Free energy of the hard-core lattice gas on the square lattice

The infinite square lattice has a site at each integer (x,y). Bonds join sites that differ by (1,0) or (0,1). Each site holds n = 0 or 1 particles. The Boltzmann weight has a factor (1 − nᵢnⱼ) for each bond and 5^nᵢ for each site. Bound κ = lim Z^(1/N), where Z sums these weights on a rectangle of N sites with free boundaries. The free energy per site is −kT ln κ.

Bounds are rounded outwards (lower ones down, upper ones up), and the gaps between them come from the printed numbers.

Let λₙ and μₙ be the growth factors of Z per row on an open strip and on a cylinder, with rows of n sites. Building Z column by column instead uses a matrix S that is symmetric, because the weights are mirror symmetric. Rayleigh's principle for S, with half of a strip as trial vector, gives κ^(n−m) ≥ λₙ/λₘ for odd m < n, and tr Sⁿ gives κⁿ ≤ μₙ for even n (Calkin–Wilf).

Each growth factor is the top eigenvalue of a transfer matrix T. Rows equivalent under spatial symmetry form one class. Entry (i, j) sums the weights of all rows of class j that can follow one of class i. Rows that are forbidden, or that nothing can follow, are left out.

Strip of 1, on 0, 1: T = [1 5; 1 0], so λ₁ = (1 + √21)/2 ≈ 2.7913.
Strip of 2, on 00, 01: T = [1 10; 1 5], so λ₂ = 3 + √14 ≈ 6.7417. Closing it changes nothing, so μ₂ = λ₂.
Strip of 3, on 000, 001, 010, 101: T = [1 10 5 25; 1 5 5 0; 1 10 0 25; 1 0 5 0] maps (17, 7, 13, 5) to (277, 117, 212, 82), so 277/17 ≤ λ₃ ≤ 117/7. Numerically, λ₃ ≈ 16.422.
Cylinder of 3, on 000, 001: T = [1 15; 1 10], so μ₃ = (11 + √141)/2 ≈ 11.437.
Strip of 4, on 0000, 0001, 0010, 0101, 1001: T = [1 10 10 50 25; 1 5 10 25 0; 1 10 5 25 25; 1 5 5 25 0; 1 0 10 0 0] maps (11, 6, 7, 5, 2) to (441, 236, 281, 201, 81), so 236/6 ≤ λ₄ ≤ 81/2. Numerically, λ₄ ≈ 40.063.
Cylinder of 4, on 0000, 0001, 0101: T = [1 20 50; 1 15 25; 1 10 25] has the characteristic factor x³ − 41x² + 95x + 125, so μ₄ ≈ 38.444.
Strip of 5, on 00000, 00001, 00010, 00100, 00101, 01001, 01010, 10001, 10101: T = [1 10 10 5 50 50 25 25 125; 1 5 10 5 25 25 25 0 0; 1 10 5 5 50 25 0 25 125; 1 10 10 0 0 50 25 25 0; 1 5 10 0 0 25 25 0 0; 1 5 5 5 25 25 0 0 0; 1 10 0 5 50 0 0 25 125; 1 0 10 5 0 0 25 0 0; 1 0 10 0 0 0 25 0 0] maps (36, 16, 27, 18, 12, 9, 23, 10, 9) to (3556, 1576, 2621, 1741, 1186, 866, 2261, 971, 881), so 866/9 ≤ λ₅ ≤ 1186/12. Numerically, λ₅ ≈ 97.865.
Strip of 6, on 000000, 000001, 000010, 000100, 000101, 001001, 001010, 010001, 010010, 010101, 100001, 100101: T = [1 10 10 10 50 50 50 50 25 250 25 250; 1 5 10 10 25 25 50 25 25 125 0 0; 1 10 5 10 50 50 25 25 0 125 25 250; 1 10 10 5 25 25 25 50 25 125 25 125; 1 5 10 5 25 0 25 25 25 125 0 0; 1 5 10 5 0 25 25 25 25 0 0 0; 1 10 5 5 25 25 25 25 0 125 25 125; 1 5 5 10 25 25 25 25 0 125 0 0; 1 10 0 10 50 50 0 0 0 0 25 250; 1 5 5 5 25 0 25 25 0 125 0 0; 1 0 10 10 0 0 50 0 25 0 0 0; 1 0 10 5 0 0 25 0 25 0 0 0] maps (29, 15, 19, 17, 13, 6, 15, 12, 10, 11, 6, 4) to (6989, 3614, 4594, 4179, 3004, 1454, 3534, 2894, 2449, 2659, 1389, 929), so 3004/13 ≤ λ₆ ≤ 4179/17. Numerically, λ₆ ≈ 239.29.
Cylinder of 6, on 000000, 000001, 000101, 001001, 010101: T = [1 30 150 75 250; 1 25 100 50 125; 1 20 75 25 125; 1 20 50 50 0; 1 15 75 0 125] maps (56, 33, 28, 12, 26) to (12646, 7531, 6366, 2716, 5901), so 12646/56 ≤ μ₆ ≤ 7531/33. Numerically, μ₆ ≈ 227.19.
Cylinder of 8, on 00000000, 00000001, 00000101, 00001001, 00010001, 00010101, 00100101, 01010101: T = [1 40 200 200 100 1000 1000 1250; 1 35 150 150 75 625 625 625; 1 30 125 100 50 500 375 625; 1 30 100 125 50 250 500 0; 1 30 100 100 75 500 250 625; 1 25 100 50 50 500 125 625; 1 25 75 100 25 125 375 0; 1 20 100 0 50 500 0 625] maps (26, 16, 13, 6, 13, 12, 4, 11) to (35516, 21286, 17756, 8206, 17256, 16051, 5326, 15171), so 17256/13 ≤ μ₈ ≤ 15171/11. Numerically, μ₈ ≈ 1356.7.

Each eigenvalue lies between a Rayleigh quotient and the largest ratio (Tv)ᵢ/vᵢ of a positive vector (Collatz–Wielandt), and what follows uses those enclosures unrounded, or the exact values. The table skips some odd n, takes the best m, and gives the least gap so far in ln κ over the estimated entropy, Δ ≈ 0.25 per site.
n | m | κ ≥ | κ ≤ | gap/Δ | time
2 | 1 | 2.4152 | 2.5965 | 29% | <0.01 s
3 | 1 | 2.4255 | – | 27% | <0.01 s
4 | 3 | 2.4396 | 2.4901 | 8.2% | <0.01 s
5 | 3 | 2.4411 | – | 7.9% | <0.01 s
6 | 5 | 2.4450 | 2.4703 | 4.1% | <0.01 s
8 | 7 | 2.4482 | 2.4636 | 2.5% | <0.01 s
10 | 9 | 2.4504 | 2.4607 | 1.7% | 0.01 s
12 | 11 | 2.4519 | 2.4593 | 1.2% | 0.04 s
14 | 13 | 2.4531 | 2.4586 | 0.90% | 0.2 s
16 | 15 | 2.4540 | 2.4581 | 0.67% | 0.7 s

Parity matters here: μ₃^(1/3) = 2.253 is below κ. The trial vector may also weight the states 0, 1 along each side of the strip: (1, 30) lifts √(λ₅/λ₃) from 2.4411 to 2.4518.

Altogether 0.8977 ≤ ln κ ≤ 0.8994. With all weights raised to the powers 1 ∓ 0.1, μ₁₆ gives κ ≤ 2.3065 and κ ≤ 2.6272. As ln κ is convex in that power, chords to κ ≥ 2.4540 bound its slope, the mean log weight per site: 0.619 ≤ ⟨ln w⟩ ≤ 0.682. So the entropy has 0.215 ≤ ln κ − ⟨ln w⟩ ≤ 0.281.